Do the charges −1, −1 and 1 bind at masses 1, 0.9 and 0.1?

In the 3D continuum (ħ = 1), three particles with masses 1, 0.9 and 0.1 and charges −1, −1 and 1 have
H = p₁²/2 + 5p₂²/9 + 5p₃² + 1/r₁₂ − 1/r₁₃ − 1/r₂₃.
E is the bottom of the spectrum at zero total momentum.

Final and intermediate bounds are rounded outwards (lower ones down, upper ones up), with their coefficients rounded in the safe direction. Percentages come from the printed numbers.

1. The threshold. The atom 13 has reduced mass 1/11 and energy −1/22 and the atom 23 has reduced mass 0.09 and energy −0.045, so binding means E < −1/22 ≈ −0.045455.

2. One exponential. Any state's mean energy bounds E from above. Put r₁₂ = x + y, r₁₃ = x + z, r₂₃ = y + z, with volume r₁₂r₁₃r₂₃ dx dy dz. For the weight exp(−αx − βy − γz), let Π = αβγ. In units of 1/Π³, the overlap (the integral of 1) is 2(α + β + γ)(αβ + αγ + βγ) − 4Π, and the integral of 1/r₁₂ is 2α²β² + (α + β + γ)Π. By parts, ψ = e^(−F) has ⟨p²⟩ = ⟨∇²F⟩/2. Between two exponentials with exponents a, b and a′, b′ at a particle, its p² gives (a + b)(a′ + b′) − (ab′ + a′b)(1 − cos θ), with θ the angle there, and the integral of 1 − cos θ₁ is 4α²(β + γ). Take ψ = exp(−r₁₂/2 − 13r₁₃/2).
ψ² has (α, β, γ) = (14, 1, 13), Π = 182 and overlap 2·28·209 − 4·182 = 10976. 1/r₁₂ gives 2·14² + 5096 = 5488, 1/r₁₃ gives 2·182² + 5096 = 71344 and 1/r₂₃ gives 2·13² + 5096 = 5434.
Then p₁² gives (1/2)·5488 + (13/2)·71344 = 466480, p₂² gives (1/2)·5488 = 2744 and p₃² gives (13/2)·71344 = 463736. The kinetic energy is (1/2)·466480 + (5/9)·2744 + 5·463736 = 22981000/9 and the net attraction is −5488 + 71344 + 5434 = 71290.
Multiplying the exponents by λ gives ⟨H⟩ ≤ 232.639λ² − 6.49508λ. At λ ≈ 0.01396, E ≤ −6.49508²/(4·232.639) ≤ −0.045334. That is 0.27% above −1/22.

3. Two exponentials. Take ψ = φ + 0.9χ, with φ = exp(−r₁₂ − 10r₁₃ − 2r₂₃) and χ = exp(−r₁₂ − 2r₁₃ − 10r₂₃).
φ² has (α, β, γ) = (22, 6, 24), Π = 3168 and overlap 2·52·804 − 4·3168 = 70944. 1/r₁₂ gives 2·132² + 164736 = 199584, 1/r₁₃ gives 2·528² + 164736 = 722304 and 1/r₂₃ gives 2·144² + 164736 = 206208.
Then p₁² gives 199584 + 10·722304 = 7422624, p₂² gives 199584 + 2·206208 = 612000 and p₃² gives 10·722304 + 2·206208 = 7635456. The kinetic energy is (1/2)·7422624 + (5/9)·612000 + 5·7635456 = 42228592 and the net attraction is −199584 + 722304 + 206208 = 728928.
φχ has (α, β, γ) = (14, 14, 24), Π = 4704 and overlap 2·52·868 − 4·4704 = 71456. 1/r₁₂ gives 2·196² + 244608 = 321440, 1/r₁₃ gives 2·336² + 244608 = 470400 and 1/r₂₃ gives 2·336² + 244608 = 470400. The three 1 − cos θ give 29792, 29792 and 64512.
Then p₁² gives 33·71456 − 12·29792 = 2000544, p₂² gives 33·71456 − 12·29792 = 2000544 and p₃² gives 144·71456 − 104·64512 = 3580416. The kinetic energy is (1/2)·2000544 + (5/9)·2000544 + 5·3580416 = 60041296/3 and the net attraction is −321440 + 470400 + 470400 = 619360.
χ² has (α, β, γ) = (6, 22, 24), Π = 3168 and overlap 2·52·804 − 4·3168 = 70944. 1/r₁₂ gives 2·132² + 164736 = 199584, 1/r₁₃ gives 2·144² + 164736 = 206208 and 1/r₂₃ gives 2·528² + 164736 = 722304.
Then p₁² gives 199584 + 2·206208 = 612000, p₂² gives 199584 + 10·722304 = 7422624 and p₃² gives 2·206208 + 10·722304 = 7635456. The kinetic energy is (1/2)·612000 + (5/9)·7422624 + 5·7635456 = 42606960 and the net attraction is −199584 + 206208 + 722304 = 728928.
Relative to φ², the other two have the weights 1.8·(33/49)³ ≈ 0.5498270 and 0.81·1³ = 0.81. The sums are about 167697 for the norm, 87744300 for the kinetic energy and 1659900 for the attraction.
Multiplying the exponents by λ gives ⟨H⟩ ≤ 523.232λ² − 9.89820λ. At λ ≈ 0.009459, E ≤ −9.89820²/(4·523.232) ≤ −0.046812.

Result: E ≤ −0.046812. The system is bound by at least 0.046812 − 1/22 ≥ 0.001357, or about 3.0% of the atom's binding energy, which step 2's state missed. A large basis gives −0.049819 (uncertified), so the proof finds about 31% of the binding.
Step 3's state has ⟨1/r₁₂⟩ ≤ 0.0304, ⟨1/r₁₃⟩ ≈ 0.0648 and ⟨1/r₂₃⟩ ≈ 0.0592. So it stays below −1/22 while the coefficient of 1/r₁₂ is under 1 + 0.001357/0.0304 ≥ 1.044.

Second case. Three particles with masses 1, 0.9 and 0.1 and charges −1, −0.95 and 1 have
H = p₁²/2 + 5p₂²/9 + 5p₃² + 0.95/r₁₂ − 1/r₁₃ − 0.95/r₂₃.

1. The threshold. The atom 13 has reduced mass 1/11 and energy −1/22 and the atom 23 has reduced mass 0.09 and energy −0.0406125, so binding means E < −1/22 ≈ −0.045455.

2. One exponential. Take ψ = exp(−r₁₂/2 − 13r₁₃/2).
ψ² has (α, β, γ) = (14, 1, 13), Π = 182 and overlap 2·28·209 − 4·182 = 10976. 1/r₁₂ gives 2·14² + 5096 = 5488, 1/r₁₃ gives 2·182² + 5096 = 71344 and 1/r₂₃ gives 2·13² + 5096 = 5434.
Then p₁² gives (1/2)·5488 + (13/2)·71344 = 466480, p₂² gives (1/2)·5488 = 2744 and p₃² gives (13/2)·71344 = 463736. The kinetic energy is (1/2)·466480 + (5/9)·2744 + 5·463736 = 22981000/9 and the net attraction is −0.95·5488 + 71344 + 0.95·5434 = 71292.7.
Multiplying the exponents by λ gives ⟨H⟩ ≤ 232.639λ² − 6.49532λ. At λ ≈ 0.01396, E ≤ −6.49532²/(4·232.639) ≤ −0.045337. That is 0.26% above −1/22.

3. Two exponentials. Take ψ = φ + 0.9χ, with φ = exp(−r₁₂ − 8r₁₃ − r₂₃) and χ = exp(−3r₁₃ − 8r₂₃).
φ² has (α, β, γ) = (18, 4, 18), Π = 1296 and overlap 2·40·468 − 4·1296 = 32256. 1/r₁₂ gives 2·72² + 51840 = 62208, 1/r₁₃ gives 2·324² + 51840 = 261792 and 1/r₂₃ gives 2·72² + 51840 = 62208.
Then p₁² gives 62208 + 8·261792 = 2156544, p₂² gives 62208 + 62208 = 124416 and p₃² gives 8·261792 + 62208 = 2156544. The kinetic energy is (1/2)·2156544 + (5/9)·124416 + 5·2156544 = 11930112 and the net attraction is −0.95·62208 + 261792 + 0.95·62208 = 261792.
φχ has (α, β, γ) = (12, 10, 20), Π = 2400 and overlap 2·42·560 − 4·2400 = 37440. 1/r₁₂ gives 2·120² + 100800 = 129600, 1/r₁₃ gives 2·240² + 100800 = 216000 and 1/r₂₃ gives 2·200² + 100800 = 180800. The three 1 − cos θ give 17280, 12800 and 35200.
Then p₁² gives 27·37440 − 3·17280 = 959040, p₂² gives 16·37440 − 8·12800 = 496640 and p₃² gives 99·37440 − 67·35200 = 1348160. The kinetic energy is (1/2)·959040 + (5/9)·496640 + 5·1348160 = 67466080/9 and the net attraction is −0.95·129600 + 216000 + 0.95·180800 = 264640.
χ² has (α, β, γ) = (6, 16, 22), Π = 2112 and overlap 2·44·580 − 4·2112 = 42592. 1/r₁₂ gives 2·96² + 92928 = 111360, 1/r₁₃ gives 2·132² + 92928 = 127776 and 1/r₂₃ gives 2·352² + 92928 = 340736.
Then p₁² gives 3·127776 = 383328, p₂² gives 8·340736 = 2725888 and p₃² gives 3·127776 + 8·340736 = 3109216. The kinetic energy is (1/2)·383328 + (5/9)·2725888 + 5·3109216 = 155269136/9 and the net attraction is −0.95·111360 + 127776 + 0.95·340736 = 345683.2.
Relative to φ², the other two have the weights 1.8·(27/50)³ = 0.2834352 and 0.81·(27/44)³ ≈ 0.18716226. The sums are about 50839.43 for the norm, 17283750 for the kinetic energy and 401499.1 for the attraction.
Multiplying the exponents by λ gives ⟨H⟩ ≤ 339.968λ² − 7.89739λ. At λ ≈ 0.01161, E ≤ −7.89739²/(4·339.968) ≤ −0.045863.

Result: E ≤ −0.045863. The system is bound by at least 0.045863 − 1/22 ≥ 0.000408, or about 0.90% of the atom's binding energy, which step 2's state missed. A large basis gives −0.048459 (uncertified), so the proof finds about 14% of the binding.
Step 3's state has ⟨1/r₁₂⟩ ≤ 0.0274, ⟨1/r₁₃⟩ ≈ 0.0792 and ⟨1/r₂₃⟩ ≈ 0.0405. So it stays below −1/22 while the coefficient of 1/r₁₂ is under 0.95 + 0.000408/0.0274 ≥ 0.964.